Ising model on the pyrochlore lattice, with J₁, J₂, J₃ and J₄

The infinite pyrochlore lattice has sites (0,0,0), (1,1,0), (1,0,1), (0,1,1), repeated with periods (2,2,0), (2,0,2) and (0,2,2), with metric R² = x² + y² + z². Each site has a spin σ = ±1, and H = Σ J σᵢσⱼ, counting each pair once, with couplings labelled by symmetry class.

class | R² | example | pairs per site
1 | 2 | (0,0,0) to (1,1,0) | 3
2 | 6 | (0,0,0) to (2,−1,1) | 6
3 | 8 | (0,0,0) to (−2,2,0), no site at its midpoint | 3
4 | 10 | (0,0,0) to (−3,1,0) | 6

Bound the ground-state energy per site, E₀, for (J₁, J₂, J₃, J₄) = (−5, 1, 1, 1), (6, 1, 1, −1), (10, 2, −2, −3) and (4, 2, 3, 3).

With spatial averages C = ⟨σᵢσⱼ⟩, the energy per site is E = 3J₁C₁ + 6J₂C₂ + 3J₃C₃ + 6J₄C₄. An inequality that holds in every state of a small cluster can be averaged over all the cluster's symmetry images. That makes it a linear constraint on these moments in any configuration, periodic or not. Below, a, b, c, … are the values on a cluster's sites, in order, and brackets give the classes of their pairs. Each step adds a constraint that the last optimum violates, and minimizes E again. The steps were picked from a wider search, with the final certificate known.

For (−5, 1, 1, 1), E = −15C₁ + 6C₂ + 3C₃ + 6C₄. Term by term, E ≥ −30 at the moments (C₁, C₂, C₃, C₄) = (1, −1, −1, −1).
On the triangle a (−1,−1,0), b (0,0,0), c (1,0,1) [ab, bc in class 1; ac in 2], ⟨(a−b+c)²⟩ = 3 − 4C₁ + 2C₂ ≥ 1, as the sum is odd, so L₁ = 1 − 2C₁ + C₂ ≥ 0. It was −2 at the last optimum; now linear programming gives E ≥ −18 at (1, 1, −1, −1).
On the triangle a (3,−1,0), b (0,0,0), c (1,0,1) [bc in 1; ac in 2; ab in 4], (a+b−c)² ≥ 1 gives L₂ = 1 − C₁ − C₂ + C₄ ≥ 0. It was −2; now E ≥ −16 at (1/3, −1/3, −1, −1).
On (4,0,0), (2,2,0), (1,0,1) [bc in 2; ab in 3; ac in 4], (a+b+c)² ≥ 1 gives L₃ = 1 + C₂ + C₃ + C₄ ≥ 0. It was −4/3; now E ≥ −12 at (3/5, 1/5, −1, −1/5).
On (0,0,0), (−2,2,0), (−2,0,2) [all pairs in class 3], (a+b+c)² ≥ 1 gives L₄ = 1 + 3C₃ ≥ 0. It was −2, but (7/15, −1/15, −1/3, −3/5) still reaches −12.
On the tetrahedron a (0,1,1), b (0,0,0), c (3,−1,0), d (3,2,1) [ab in 1; bc, cd, da in 4], one of a = b, b ≠ c, c ≠ d, d ≠ a must fail. Their failure rates obey (1 − C₁)/2 + 3(1 + C₄)/2 ≥ 1, or L₅ = 2 − C₁ + 3C₄ ≥ 0. It was −4/15; now E ≥ −23/2 at (1/2, 0, −1/3, −1/2).
The certificate is E + 23/2 = (51/8)L₁ + (3/8)L₂ + L₄ + (15/8)L₅, in which no term is negative. From above, a search of periodic cells suggests σ = −1 only at (0,0,0), (1,1,0), (3,3,0), (1,0,1), (0,1,1), (0,2,2), (1,2,3), (0,3,3), with periods (2,0,2), (2,4,−2), (−2,4,2) (16-site cell). Per cell 12 of 48, 48 of 96, 32 of 48 and 72 of 96 pairs are antiparallel, which matches the optimum, so E₀ = −23/2.
Relative to the ordering energy (a uniformly random configuration’s energy minus this one’s), 23/2, the gap went 161%, 57%, 39%, 4.3%, 4.3%, 0, and dropping one constraint reopens it to 91% (L₁), 4.3% (L₂), 4.3% (L₄) or 4.3% (L₅). For general couplings the multipliers are (12J₂ − 9J₁ − 6J₄)/8 on L₁, (−9J₁ − 36J₂ − 6J₄)/8 on L₂, J₃ on L₄ and (3J₁ + 12J₂ + 18J₄)/8 on L₅. Varying J₄ alone, the proof holds for 1/6 ≤ J₄ ≤ 3/2.

For (6, 1, 1, −1), E = 18C₁ + 6C₂ + 3C₃ − 6C₄. With L₁ to L₅, E ≥ −31 at (−1, −1, −1/3, 1).
On (0,0,0), (1,1,0), (1,0,1) [all pairs in class 1], (a+b+c)² ≥ 1 gives L₆ = 1 + 3C₁ ≥ 0. It was −2; now E ≥ −19 at (−1/3, −1, −1/3, 1).
On (0,0,0), (−3,1,0), (0,1,1) [ac in 1; ab, bc in 4], (a−b+c)² ≥ 1 gives L₇ = 1 + C₁ − 2C₄ ≥ 0. It was −4/3; now E ≥ −15 at (−1/3, −1, −1/3, 1/3).
On (2,2,0), (1,0,1), (3,1,2) [all pairs in class 2], (a+b+c)² ≥ 1 gives L₈ = 1 + 3C₂ ≥ 0. It was −2; now E ≥ −11 at (−1/3, −1/3, −1/3, 1/3).
On a (1,1,0), b (2,2,0), c (1,0,1), d (0,1,1), e (2,0,2) [ab, ac, ad, cd, ce in 1; ae, bc, bd, de in 2; be in 3], ⟨(a+b+c+d+e)²⟩ = 5 + 10C₁ + 8C₂ + 2C₃ ≥ 1, so L₉ = 2 + 5C₁ + 4C₂ + C₃ ≥ 0. It was −4/3; now E ≥ −9 at (−1/3, 0, −1/3, 1/3).
The certificate is E + 9 = (1/2)L₄ + (5/2)L₆ + 3L₇ + (3/2)L₉. Take σ = −1 only at (0,0,0), (1,5,0), (1,0,1), (3,2,1), (2,3,1), (0,5,1), (0,2,2), (1,3,2), with periods (2,0,2), (2,4,−2), (−2,4,2) (16-site cell). Per cell 32 of 48, 48 of 96, 32 of 48 and 32 of 96 pairs are antiparallel, which matches the optimum, so E₀ = −9.
Relative to the ordering energy, 9, the gap went 244%, 111%, 67%, 22%, 0, and dropping one constraint reopens it to 11% (L₄), 56% (L₆), 44% (L₇) or 22% (L₉). As C₂ = −(1/12)L₄ − (5/12)L₆ + (1/4)L₉, any configuration within ε of E₀ has −(1/6)ε ≤ C₂ ≤ (1/6)ε.

For (10, 2, −2, −3), E = 30C₁ + 12C₂ − 6C₃ − 18C₄. With L₁ to L₉, E ≥ −26 at (−1/3, −1/3, 1, 1/3).
On (3,−1,0), (0,0,0), (1,1,0) [bc in 1; ac in 3; ab in 4], (b+c−a)² ≥ 1 gives L₁₀ = 1 + C₁ − C₃ − C₄ ≥ 0. It was −2/3; now E ≥ −20 at (−1/3, −1/6, 1/3, 1/3).
On a (4,0,0), b (1,1,0), c (2,2,0), d (1,0,1), e (4,1,1) [ae, bc, bd in 1; cd, ce in 2; ac in 3; ab, ad, be, de in 4], ⟨(b+c+d−a−e)²⟩ = 5 + 6C₁ − 2C₃ − 8C₄ ≥ 1, so L₁₁ = 2 + 3C₁ − C₃ − 4C₄ ≥ 0. It was −2/3; now E ≥ −18 at (−1/3, −2/9, 5/9, 1/9).
On a (3,0,−1), b (3,−1,0), c (4,0,0), d (1,1,0), e (2,2,0), f (1,0,1), g (3,2,1), k (2,0,2), l (3,1,2) [ab, ac, bc, de, df, eg, fk, gl, kl in 1; ad, ae, bf, bk, cg, cl, dg, dk, ef, el, fl, gk in 2; af, ag, bd, bl, ce, ck, dl, ek, fg in 3; ak, al, be, bg, cd, cf in 4], ⟨(d+e+f+g+k+l−a−b−c)²⟩ = 9 + 18C₁ − 6C₃ − 12C₄ ≥ 1, so L₁₂ = 4 + 9C₁ − 3C₃ − 6C₄ ≥ 0. It was −4/3; now E ≥ −16 at (−1/6, −1/3, 1/6, 1/3).
The certificate is E + 16 = 2L₈ + (3/2)L₉ + (3/2)L₁₁ + 2L₁₂. Take σ = −1 only at (0,1,−3), (−1,1,−2), (0,2,−2), (1,3,−2), (0,0,0), (1,1,0), (0,4,0), (1,5,0), (0,1,1), (1,4,1), (0,−1,3), (−1,0,3), (1,2,3), (0,3,3), (1,0,5), (0,2,6), with periods (2,−2,0), (4,4,0), (2,2,8) (32-site cell). Per cell 56 of 96, 128 of 192, 40 of 96 and 64 of 192 pairs are antiparallel, which matches the optimum, so E₀ = −16.
Relative to the ordering energy, 16, the gap went 63%, 25%, 13%, 0, and dropping one constraint reopens it to 13% (L₈), 13% (L₉), 1.8% (L₁₁) or 13% (L₁₂). For general couplings the multipliers are (4J₂ − J₁ − 3J₃)/2 on L₈, (3J₁ + 9J₃)/8 on L₉, (15J₃ − 3J₁ − 24J₄)/8 on L₁₁ and (J₁ − 5J₃ + 4J₄)/4 on L₁₂. Varying J₃ alone, the proof holds for −14/5 ≤ J₃ ≤ −2/3. Below −14/5 the structure is beaten by σ = −1 only where x ≡ 1 mod 2 (4-site cell), with moments (−1/3, −1/3, 1, −1/3). Above −2/3 it is beaten by σ = −1 only at (0,0,0), (1,5,0), (1,0,1), (3,2,1), (2,3,1), (0,5,1), (0,2,2), (1,3,2), with periods (2,0,2), (2,4,−2), (−2,4,2) (16-site cell), with moments (−1/3, 0, −1/3, 1/3).

For (4, 2, 3, 3), E = 12C₁ + 12C₂ + 9C₃ + 18C₄. With L₁ to L₁₂, E ≥ −181/9 at (−1/3, −1/27, −5/27, −7/9).
On the sites of L₇, (a+b+c)² ≥ 1 gives L₁₃ = 1 + C₁ + 2C₄ ≥ 0. It was −8/9; now E ≥ −107/7 at (−1/7, −5/21, −1/3, −3/7).
On a cluster of 16 sites, optimized weights (not listed), checked on all 2¹⁶ states, give L₁₄ = 31 + 51C₁ + 62C₂ + 32C₃ + 72C₄ ≥ 0. It was −228/7; now E ≥ −9 at (−1/3, 1/3, −1/3, −1/3).
The certificate is E + 9 = (29/31)L₄ + (1/31)L₆ + (63/31)L₁₃ + (6/31)L₁₄. Take σ = −1 only where 2x + y ≡ 0, 1 mod 4 (8-site cell). Per cell 16 of 24, 16 of 48, 16 of 24 and 32 of 48 pairs are antiparallel, which matches the optimum, so E₀ = −9.
Relative to the ordering energy, 9, the gap went 123%, 70%, 0, and dropping one constraint reopens it to 21% (L₄), 0.36% (L₆), 14% (L₁₃) or 70% (L₁₄). The simpler choice of σ = −1 only where x ≡ 1 mod 2 (4-site cell) has moments (−1/3, −1/3, 1, −1/3), so the certificate's nonzero terms are L₄ = 4 and L₁₄ = 4/3, and it lies (29/31)·4 + (6/31)·(4/3) = 4 above the lower bound.

The searches whose results were kept took 2 s.